An atom without the Pauli principle: 7 bosons around a charge 7

In atomic units and in the continuum, seven bosons of unit mass around a fixed charge 7 have H = Σ (pᵢ²/2 − 7/rᵢ) + Σ 1/rᵢⱼ, with 21 pairs. Bound the lowest energy E.

Final and intermediate bounds are rounded outwards (lower ones down, upper ones up), with their coefficients rounded in the safe direction. Gaps and percentages come from the printed numbers.

1. No repulsion. All 7 can be in 1s, so E ≥ −7·7²/2 = −171.5.

2. Pair projections. Let Pᵢ project particle i on e^(−7r), outside which its energy is at least −49/8. Two particles in e^(−7r) have ⟨r₁₂⟩ = 5/16, so by Cauchy–Schwarz 1/rᵢⱼ ≥ 3.2PᵢPⱼ. With n = Σ Pᵢ,
H ≥ −343/8 − 147n/8 + 1.6n(n − 1).
Raising n lowers this while n < 735/128, so the worst n is 6: E ≥ −343/8 − 441/4 + 48 = −841/8 ≥ −105.2.

3. Onsager's inequality with a fitted potential. The kernel (1 − e^(−μr))/r < 1/r is positive definite, and completing its square about a potential u(r)/r with u(0) = 0 gives Σ 1/rᵢⱼ ≥ Σ u(rᵢ)/rᵢ − ½∫(u′² + u″²/μ²)dr − 7μ/2. Choose a positive orbital φ with the cusp 7, and read off the Φ = u/r that makes it the ground state of p²/2 − 7/r + Φ. The rows are at and near φ's optimized power.
For φ = y·e^(−4.7r) with y = 1/(1 + 2.3r), the level is −11.045 and Φ = 16.1y + 5.29y². Then u′ = 10.81y² + 10.58y³, u″ = −2.3(21.62y³ + 31.74y⁴) and dr = −dy/(2.3y²), so
∫u′² = (10.81²/3 + 10.81·5.29 + 0.8·5.29²)/2.3 ≤ 51.54, ∫u″² = 2.3·(0.8·10.81² + 4·10.81·5.29 + 36·5.29²/7) ≤ 1073,
and μ = 7 gives E ≥ −7·11.045 − 51.54/2 − 1073/(2·7²) − 24.5 ≥ −138.6.
For φ = y²·e^(−3.8r) with y = 1/(1 + 1.6r), the level is −7.22 and Φ = 17.28y + 7.68y². Then u′ = 9.6y² + 15.36y³, u″ = −1.6(19.2y³ + 46.08y⁴) and dr = −dy/(1.6y²), so
∫u′² = (9.6²/3 + 9.6·7.68 + 0.8·7.68²)/1.6 ≤ 94.78, ∫u″² = 1.6·(0.8·9.6² + 4·9.6·7.68 + 36·7.68²/7) ≤ 1076,
and μ = 7 gives E ≥ −7·7.22 − 94.78/2 − 1076/(2·7²) − 24.5 ≥ −133.5.

4. A trial state. All 7 in e^(−ζr), where ⟨1/r₁₂⟩ = 5ζ/8, have ⟨H⟩ = 7ζ²/2 − 49ζ + 105ζ/8. At ζ = 41/8, E ≤ −7·(41/8)²/2 = −11767/128 ≤ −91.9.

Result: −105.2 ≤ E ≤ −91.9. Relative to the trial energy's rise above step 1, 79.6, the gaps are 16.7% (pair projections) and 52.3% (Onsager, fitted orbital). The best product state has −93.8 (uncertified), 11.4 above the lower bound and 1.9 below the upper. For the power 2, the terms in μ come to about 35.5, or 85.3% of that bound's gap of 41.6.

Second case. Seven bosons of unit mass around a fixed charge 8 have H = Σ (pᵢ²/2 − 8/rᵢ) + Σ 1/rᵢⱼ, with 21 pairs.

1. No repulsion. All 7 can be in 1s, so E ≥ −7·8²/2 = −224.

2. Pair projections. Let Pᵢ project particle i on e^(−8r), outside which its energy is at least −8. Two particles in e^(−8r) have ⟨r₁₂⟩ = 35/128, so by Cauchy–Schwarz 1/rᵢⱼ ≥ (128/35)PᵢPⱼ. With n = Σ Pᵢ,
H ≥ −56 − 24n + (64/35)n(n − 1).
Raising n lowers this while n < 105/16, so the worst n is 7: E ≥ −56 − 168 + 76.8 = −147.2.

3. Hulthén screening. With v = δ/(e^(δr) − 1), 7 bosons in the potential −8v have at least S = −(7/2)(8 − δ/2)² = −224 + 28δ − 7δ²/8. A cloud with potential Q(1/r − v) turns p²/2 − 8/r into Q/8 of the screened operator plus 1 − Q/8 of the bare one, and each is filled separately. The kernel w = 1/r − v has a positive Fourier transform (Mathieu's inequality), and w(0) = δ/2. So the w-energy of 7 unit charges and a central −Q, self-energies included, isn't negative: Σ 1/rᵢⱼ ≥ QΣ w(rᵢ) − (7 + Q²)δ/4. The rows show the best Q from a scan of integers, and a few others.
Q = 3: E ≥ (3/8)S − (5/8)·224 − (7/4 + 9/4)δ ≥ −224 + 6.5δ − 0.3282δ², at least −191.9 for δ = 9.9.
Q = 5: E ≥ (5/8)S − (3/8)·224 − (7/4 + 25/4)δ ≥ −224 + 9.5δ − 0.5469δ², at least −182.8 for δ = 8.7.
Q = 7: E ≥ (7/8)S − (1/8)·224 − (7/4 + 49/4)δ ≥ −224 + 10.5δ − 0.7657δ², at least −188.1 for δ = 6.9.

4. Onsager's inequality with a fitted potential. The kernel (1 − e^(−μr))/r < 1/r is positive definite, and completing its square about a potential u(r)/r with u(0) = 0 gives Σ 1/rᵢⱼ ≥ Σ u(rᵢ)/rᵢ − ½∫(u′² + u″²/μ²)dr − 7μ/2.
For φ = y^0.8·e^(−5.76r) with y = 1/(1 + 2.8r), the level is −16.5888 and Φ = 19.1744y + 5.6448y². Then u′ = 13.5296y² + 11.2896y³, u″ = −2.8(27.0592y³ + 33.8688y⁴) and dr = −dy/(2.8y²), so
∫u′² = (13.5296²/3 + 13.5296·5.6448 + 0.8·5.6448²)/2.8 ≤ 58.18, ∫u″² = 2.8·(0.8·13.5296² + 4·13.5296·5.6448 + 36·5.6448²/7) ≤ 1725,
and μ = 8 gives E ≥ −7·16.5888 − 58.18/2 − 1725/(2·8²) − 28 ≥ −186.7.
For φ = y^1.6·e^(−4.8r) with y = 1/(1 + 2r), the level is −11.52 and Φ = 21.76y + 8.32y². Then u′ = 13.44y² + 16.64y³, u″ = −2(26.88y³ + 49.92y⁴) and dr = −dy/(2y²), so
∫u′² = (13.44²/3 + 13.44·8.32 + 0.8·8.32²)/2 ≤ 113.8, ∫u″² = 2·(0.8·13.44² + 4·13.44·8.32 + 36·8.32²/7) ≤ 1896,
and μ = 8 gives E ≥ −7·11.52 − 113.8/2 − 1896/(2·8²) − 28 ≥ −180.4.
For φ = y³·e^(−3.5r) with y = 1/(1 + 1.5r), the level is −6.125 and Φ = 22.5y + 13.5y². Then u′ = 9y² + 27y³, u″ = −1.5(18y³ + 81y⁴) and dr = −dy/(1.5y²), so
∫u′² = (9²/3 + 9·13.5 + 0.8·13.5²)/1.5 = 196.2, ∫u″² = 1.5·(0.8·9² + 4·9·13.5 + 36·13.5²/7) ≤ 2233,
and μ = 9 gives E ≥ −7·6.125 − 196.2/2 − 2233/(2·9²) − 31.5 ≥ −186.3.

5. A trial state. All 7 in e^(−ζr), where ⟨1/r₁₂⟩ = 5ζ/8, have ⟨H⟩ = 7ζ²/2 − 56ζ + 105ζ/8. At ζ = 49/8, E ≤ −7·(49/8)²/2 = −16807/128 ≤ −131.3.

Result: −147.2 ≤ E ≤ −131.3. Relative to the trial energy's rise above step 1, 92.7, the gaps are 17.2% (pair projections), 55.6% (Onsager, Hulthén cloud) and 53.0% (Onsager, fitted orbital). The best product state has −133.1 (uncertified). For the power 1.6, the terms in μ come to about 42.8, or 87.2% of that bound's gap of 49.1.

Third case. Seven bosons of unit mass around a fixed charge 10 have H = Σ (pᵢ²/2 − 10/rᵢ) + Σ 1/rᵢⱼ, with 21 pairs.

1. No repulsion. All 7 can be in 1s, so E ≥ −7·10²/2 = −350.

2. Pair projections. Let Pᵢ project particle i on e^(−10r), outside which its energy is at least −25/2. Two particles in e^(−10r) have ⟨r₁₂⟩ = 7/32, so by Cauchy–Schwarz 1/rᵢⱼ ≥ (32/7)PᵢPⱼ. With n = Σ Pᵢ,
H ≥ −175/2 − 75n/2 + (16/7)n(n − 1).
Raising n lowers this while n < 525/64, so the worst n is 7: E ≥ −175/2 − 525/2 + 96 = −254.

3. Onsager's inequality with a fitted potential. The kernel (1 − e^(−μr))/r < 1/r is positive definite, and completing its square about a potential u(r)/r with u(0) = 0 gives Σ 1/rᵢⱼ ≥ Σ u(rᵢ)/rᵢ − ½∫(u′² + u″²/μ²)dr − 7μ/2.
For φ = y^0.6·e^(−7.78r) with y = 1/(1 + 3.7r), the level is −30.2642 and Φ = 25.4856y + 6.5712y². Then u′ = 18.9144y² + 13.1424y³, u″ = −3.7(37.8288y³ + 39.4272y⁴) and dr = −dy/(3.7y²), so
∫u′² = (18.9144²/3 + 18.9144·6.5712 + 0.8·6.5712²)/3.7 ≤ 75.16, ∫u″² = 3.7·(0.8·18.9144² + 4·18.9144·6.5712 + 36·6.5712²/7) ≤ 3721,
and μ = 10 gives E ≥ −7·30.2642 − 75.16/2 − 3721/(2·10²) − 35 ≥ −303.1.
For φ = y^1.2·e^(−7r) with y = 1/(1 + 2.5r), the level is −24.5 and Φ = 28.5y + 8.25y². Then u′ = 20.25y² + 16.5y³, u″ = −2.5(40.5y³ + 49.5y⁴) and dr = −dy/(2.5y²), so
∫u′² = (20.25²/3 + 20.25·8.25 + 0.8·8.25²)/2.5 ≤ 143.3, ∫u″² = 2.5·(0.8·20.25² + 4·20.25·8.25 + 36·8.25²/7) ≤ 3366,
and μ = 10 gives E ≥ −7·24.5 − 143.3/2 − 3366/(2·10²) − 35 ≥ −295.0.
For φ = y²·e^(−6.2r) with y = 1/(1 + 1.9r), the level is −19.22 and Φ = 30.78y + 10.83y². Then u′ = 19.95y² + 21.66y³, u″ = −1.9(39.9y³ + 64.98y⁴) and dr = −dy/(1.9y²), so
∫u′² = (19.95²/3 + 19.95·10.83 + 0.8·10.83²)/1.9 ≤ 233.0, ∫u″² = 1.9·(0.8·19.95² + 4·19.95·10.83 + 36·10.83²/7) ≤ 3394,
and μ = 10 gives E ≥ −7·19.22 − 233.0/2 − 3394/(2·10²) − 35 ≥ −303.1.

4. A trial state. All 7 in e^(−ζr), where ⟨1/r₁₂⟩ = 5ζ/8, have ⟨H⟩ = 7ζ²/2 − 70ζ + 105ζ/8. At ζ = 65/8, E ≤ −7·(65/8)²/2 = −29575/128 ≤ −231.0.

Result: −254 ≤ E ≤ −231.0. Relative to the trial energy's rise above step 1, 119, the gaps are 19.3% (pair projections) and 53.8% (Onsager, fitted orbital). The best product state has −232.8 (uncertified). For the power 1.2, the terms in μ come to about 51.8, or 80.9% of that bound's gap of 64.